Ground-state bootstrap of coupled anharmonic modes

On the whole of ℝ², with ħ = 1, H = 0.125p_x² + 0.5p_y² + V and
  V = −2x² + x⁴ + 0.1y⁴ + 0.1x²y.
Bound the ground energy E₀ on both sides.

Bounds, including derived ones, are rounded outwards (lower ones down, upper ones up). Widths, growth factors and percentages come from the printed numbers, and keep two significant digits.

The ground state is invariant under x → −x. The partial derivatives of V are
  V_x = 4x³ + 0.2xy − 4x
  V_y = 0.4y³ + 0.1x²
Stationarity, ⟨[H, O]⟩ = 0, gives
  O = xp_x: ⟨p_x²⟩ = 16⟨x⁴⟩ + 0.8⟨x²y⟩ − 16⟨x²⟩
  O = yp_y: ⟨p_y²⟩ = 0.4⟨y⁴⟩ + 0.1⟨x²y⟩
  O = p_y: 0.4⟨y³⟩ + 0.1⟨x²⟩ = 0
So E₀ = ⟨ε⟩, with ε = 3x⁴ + 0.3y⁴ + 0.25x²y − 4x².

Every state has ⟨O†O⟩ ≥ 0, and the ground state also has ⟨O†[H, O]⟩ ≥ 0, as O cannot lower its energy. For O = ∂_x + W, with a polynomial W, these are ⟨P⟩ ≥ 0 and ⟨N⟩ ≥ 0, where
  P = 4xV_x + W² − W_x, N = ½V_xx − 2WV_x + 0.125W_x² + 0.5W_y², and likewise in the other variables, with their own ⟨p²⟩ from above as the first term of P.

From below:
  O = ∂_x + 0.5x: P₁ = 16x⁴ + 0.8x²y − 15.75x² − 0.5
  O = ∂_y − 0.1 + 0.6y + 0.2x² − 0.1y²: P₂ = 0.04x⁴ − 0.04x²y² + 0.41y⁴ + 0.34x²y − 0.12y³ − 0.04x² + 0.38y² + 0.08y − 0.59
  ε − 0.125P₁ − 0.5P₂ = 0.98x⁴ + 0.02x²y² + 0.095y⁴ − 0.02x²y + 0.06y³ − 2.01125x² − 0.19y² − 0.04y + 0.3575
This equals −0.8 + vᵀGv, where the positive pivots of G's Gaussian elimination show that it is a sum of squares:
  v = (y², x², y, 1), G = [0.095, 0.01, 0.03, −0.1; 0.01, 0.98, −0.01, −1.005625; 0.03, −0.01, 0.01, −0.02; −0.1, −1.005625, −0.02, 1.1575], pivots ≈ 0.095, 0.98, 3.5×10⁻⁴, 0.031
Hence E₀ ≥ −0.8.

From above:
  O = ∂_x + 2.2x: N₃ = −17.6x⁴ − 0.88x²y + 23.6x² + 0.1y − 1.395
  O = ∂_y + 1.2y: N₄ = −0.96y⁴ − 0.24x²y + 0.6y² + 0.72
  −ε − 0.172N₃ − 0.42N₄ + 0.033V_y = 0.0272x⁴ + 0.1032y⁴ + 0.00216x²y + 0.0132y³ − 0.0559x² − 0.252y² − 0.0172y − 0.06246
This equals −0.26 + vᵀGv:
  v = (y², x², y, 1), G = [0.1032, 0, 0.0066, −0.127; 0, 0.0272, 0.00108, −0.02795; 0.0066, 0.00108, 0.002, −0.0086; −0.127, −0.02795, −0.0086, 0.19754], pivots ≈ 0.10, 0.027, 0.0015, 0.012
Hence E₀ ≤ 0.26.

Give weight 1 to x and y and weight 2 to each momentum. Both conditions, for all O up to a total weight, and stationarity, for products of two such O, form a semidefinite program in the moments. Its least and greatest ⟨H⟩ bound E₀, and its duals are checked exactly. The width between the bounds is relative to the zero-point energy, E₀ − min V ≈ 0.926.

constraints | free moments | lower | upper | width | seconds
⟨V⟩ with position moments only | 8 | −1.0483 | none | — | 0.01
weight 2, without ⟨O†[H, O]⟩ ≥ 0 | 7 | −0.755 | none | — | 0.02
weight 2 (8 operators) | 10 | −0.755 | 0.228 | 1.1 | 0.04
weight 3 (16 operators) | 20 | −0.184 | 0.090 | 0.30 | 0.06
weight 4 (30 operators) | 30 | −0.1243 | −0.044 | 0.087 | 0.2
weight 5 (50 operators) | 48 | −0.122335 | −0.097 | 0.027 | 0.5
weight 6 (80 operators) | 65 | −0.1222646 | −0.12187 | 4.3×10⁻⁴ | 3
weight 7 (120 operators) | 93 | −0.122261941 | −0.12226149 | 4.9×10⁻⁷ | 13
weight 8 (175 operators) | 119 | −0.122261870 | −0.122261867 | 3.2×10⁻⁹ | 51

Trial states give E₀ ≤ −0.1212 (Hartree product) and E₀ ≤ −0.122261843 (44 oscillator states a variable). The bootstrap's upper bound passes the first at weight 6.

With constraints left out at weight 6, each bound's distance from the opposite end of the best interval, [−0.122261870, −0.122261867], grows by the factor in brackets:

restriction | lower | upper
momenta appear in no product | −0.229 (×39000) | 0.134 (×650)
no O above weight 2 mixes variables | −0.12241 (×54) | −0.100 (×57)
⟨O†[H, O]⟩ ≥ 0 only to weight 5, stationarity kept | −0.122335 (×27) | −0.097 (×64)
⟨O†O⟩ only to weight 5 | −0.122273 (×4.1) | −0.1151 (×18)
no O of weight 6 acts on y | −0.1222647 (×1.0) | −0.1205 (×4.5)

The same constraints bound other means. The further columns are uncertified.

mean of | certified at weight 6 | a loose optimum at weight 2, without ⟨O†[H, O]⟩ ≥ 0 | Hartree product state
y | [−0.10727, −0.10717] | −0.10 | −0.11
x² | [0.69846, 0.69905] | 1.020 | 0.70
y² | [0.62910, 0.62913] | 0.86 | 0.63
x²y² | [0.44303, 0.44342] | 0.87 | 0.44
x⁴ | [0.79211, 0.79304] | 1.040 | 0.79
p_x² | [1.4224, 1.4277] | 0.25 | 1.42

The loose optimum has ⟨x⁴⟩/⟨x²⟩² = 1.00, as if |x| took a single value, while the true ratio is in [1.620, 1.626]. O = x − 0.01xy − 0.21x³ has zero mean, ⟨O[H, O]⟩ ≤ 0.0545 and ⟨O²⟩ ≥ 0.417, so E₁ − E₀ ≤ 0.131 (diagonalization gives 0.113). A Gaussian with variances 0.37 and 0.59, centred at (0, −0.05), gives E₀ ≤ 0.071, above the best upper bound by 21% of the zero-point energy.